Lowest level of a polyomino of 17 squares with free, repulsive and attractive walls

· A · B · ·
· C D E F G
H I J · K L
M N O · · ·
P Q · · · ·

In the union of these 17 unit squares, a particle has the energy ∫|∇ψ|² + ∮αψ², so that ∂ψ/∂n + αψ = 0 on the boundary. Here α = −1.5 along the top of A; α = 0.5 along the left of B and the top of B; and α = 0 (free, or Neumann) on every other wall. Bound the lowest eigenvalue λ, in the continuum, and decide its sign. Also bound s = ∫ψ² over the wall with α = −1.5, for the normalized ground state.

Bounds are rounded outwards (lower ones down, upper ones up). Gaps and the bounds on s come from the printed numbers.

A constant ψ gives λ ≤ (0.5×2 − 1.5×1)/17 = −1/34. Along a straight run of squares, the energy per unit probability is at least the lowest level of an interval with the same length and end coefficients.

direction | runs | length | α at the ends | level ≥
along x | A | 1 | 0, 0 | 0
along x | B | 1 | 0, 0.5 | 0.426
along x | CDEFG | 5 | 0, 0 | 0
along x | HIJ, MNO | 3 | 0, 0 | 0
along x | KL, PQ | 2 | 0, 0 | 0
along y | ACINQ | 5 | −1.5, 0 | −2.251
along y | BE | 2 | 0, 0.5 | 0.185
along y | DJO, HMP | 3 | 0, 0 | 0
along y | FK, GL | 2 | 0, 0 | 0

No square's two runs are cheaper than A's, so slicing gives λ ≥ −2.251.

From above, try a piecewise bilinear ψ with these corner values:

 · 14 14  0  0  ·  ·
 ·  3  2  0  0  0  0
 0  0  0  0  0  0  0
 0  0  0  0  0  0  0
 0  0  0  0  ·  ·  ·
 0  0  0  ·  ·  ·  ·

Summed over A to Q, ∫|∇ψ|² = (796 + 0 + 40 + 16 + 0 + 0 + 0 + 0 + 0 + 0 + 0 + 0 + 0 + 0 + 0 + 0 + 0)/6 = 142 and ∫ψ² = (2848 + 0 + 76 + 16 + 0 + 0 + 0 + 0 + 0 + 0 + 0 + 0 + 0 + 0 + 0 + 0 + 0)/36 = 245/3. The integral of ψ² is 196 where α = −1.5 and 0 where α = 0.5. So λ ≤ −456/245 ≤ −1.861.

Hersch's method gives each shared edge its own number p, and adds p∫ψ² over that edge to the energy on one side and −p∫ψ² on the other, which changes nothing in total. Each square then separates into intervals with these Robin coefficients at their ends (α at walls), and λ is at least the lowest square's level. The table gives each interval's two coefficients and its ground state, with rounded constants and coordinates measured within the square, and adds up the exact levels, each rounded down.

square | x ends: ground state | y ends: ground state | level ≥
A | (0, 0): 1 | (1.8, −1.5): sinh(1.49y + 1.2) | −2.207
B | (0.5, 0): cos(0.653(1−x)) | (−1.5, 0.5): cosh(1.57(1−y) + 0.33) | 0.426 − 2.462 = −2.036
C | (0, 1.7): cos(1.03x) | (1.9, −1.8): sinh(1.80y + 1.8) | 1.055 − 3.231 = −2.176
D | (−1.7, 1.7): exp(−1.7x) | (1.2, 0): cos(0.918(1−y)) | −2.890 + 0.842 = −2.048
E | (−1.7, 1.7): exp(−1.7x) | (0, 1.5): cos(0.988y) | −2.890 + 0.976 = −1.914
F | (−1.7, 1.4): cosh(1.71(1−x) + 1.2) | (1.6, 0): cos(1.01(1−y)) | −2.928 + 1.016 = −1.912
G | (−1.4, 0): cosh(1.54(1−x)) | (0.3, 0): cos(0.522(1−y)) | −2.360 + 0.272 = −2.088
H | (0, −1.6): cosh(1.71x) | (1.3, 0): cos(0.943(1−y)) | −2.920 + 0.889 = −2.031
I | (1.6, 0.5): cos(1.27x − 0.90) | (1.4, −1.9): cosh(1.91y + 0.93) | 1.620 − 3.660 = −2.040
J | (−0.5, 0): cosh(0.772(1−x)) | (1.4, −1.2): sinh(1.18y + 1.2) | −0.596 − 1.395 = −1.991
K | (0, 1.2): cos(0.918x) | (0, −1.6): cosh(1.71y) | 0.842 − 2.920 = −2.078
L | (−1.2, 0): cosh(1.37(1−x)) | (0, −0.3): cosh(0.577y) | −1.869 − 0.333 = −2.202
M | (0, −0.2): cosh(0.463x) | (1.2, −1.3): cosh(1.31y + 1.6) | −0.215 − 1.712 = −1.927
N | (0.2, −0.3): cosh(0.407x + 0.54) | (1.4, −1.4): exp(1.4y) | −0.166 − 1.960 = −2.126
O | (0.3, 0): cos(0.522(1−x)) | (0, −1.4): cosh(1.54y) | 0.272 − 2.360 = −2.088
P | (0, −0.2): cosh(0.463x) | (0, −1.2): cosh(1.37y) | −0.215 − 1.869 = −2.084
Q | (0.2, 0): cos(0.433(1−x)) | (0, −1.4): cosh(1.54y) | 0.187 − 2.360 = −2.173

Hence λ ≥ −2.207, set by A. Subdividing tightens this. Each row below uses the optimal p on its grid for the lower bound, and Rayleigh–Ritz with piecewise biquadratic functions for the upper one. The best trial state's kinetic energy is 2.44. Graded parts grow as 1:3:5:… from both ends.

parts per side | numbers p | functions | lower | upper | gap/kinetic energy | time
1 | 21 | 95 | −2.205 | −2.169 | 1.5% | 10 ms
2 equal | 110 | 325 | −2.198 | −2.186 | 0.49% | 20 ms
4 graded | 492 | 1193 | −2.1919 | −2.1888 | 0.13% | 60 ms
8 graded | 2072 | 4561 | −2.19019 | −2.18943 | 0.031% | 0.2 s
16 graded | 8496 | 17825 | −2.18970 | −2.18950 | 0.0082% | 1.0 s

The attraction pulls λ below zero, which the constant trial state is the first to prove.

If α = −1.5 is changed to β, the old ground state shows that the new level is at most −2.18950 + (β + 1.5)s.

β | lower | upper | hence
−2.25 | −5.0432 | −5.0429 | s ≤ 3.81
−1.65 | −2.6741 | −2.6737 | s ≤ 3.24
−1.35 | −1.7484 | −1.7479 | s ≥ 2.94
−0.75 | −0.41687 | −0.41640 | s ≥ 2.36

The best biquadratic trial state has s = 3.09.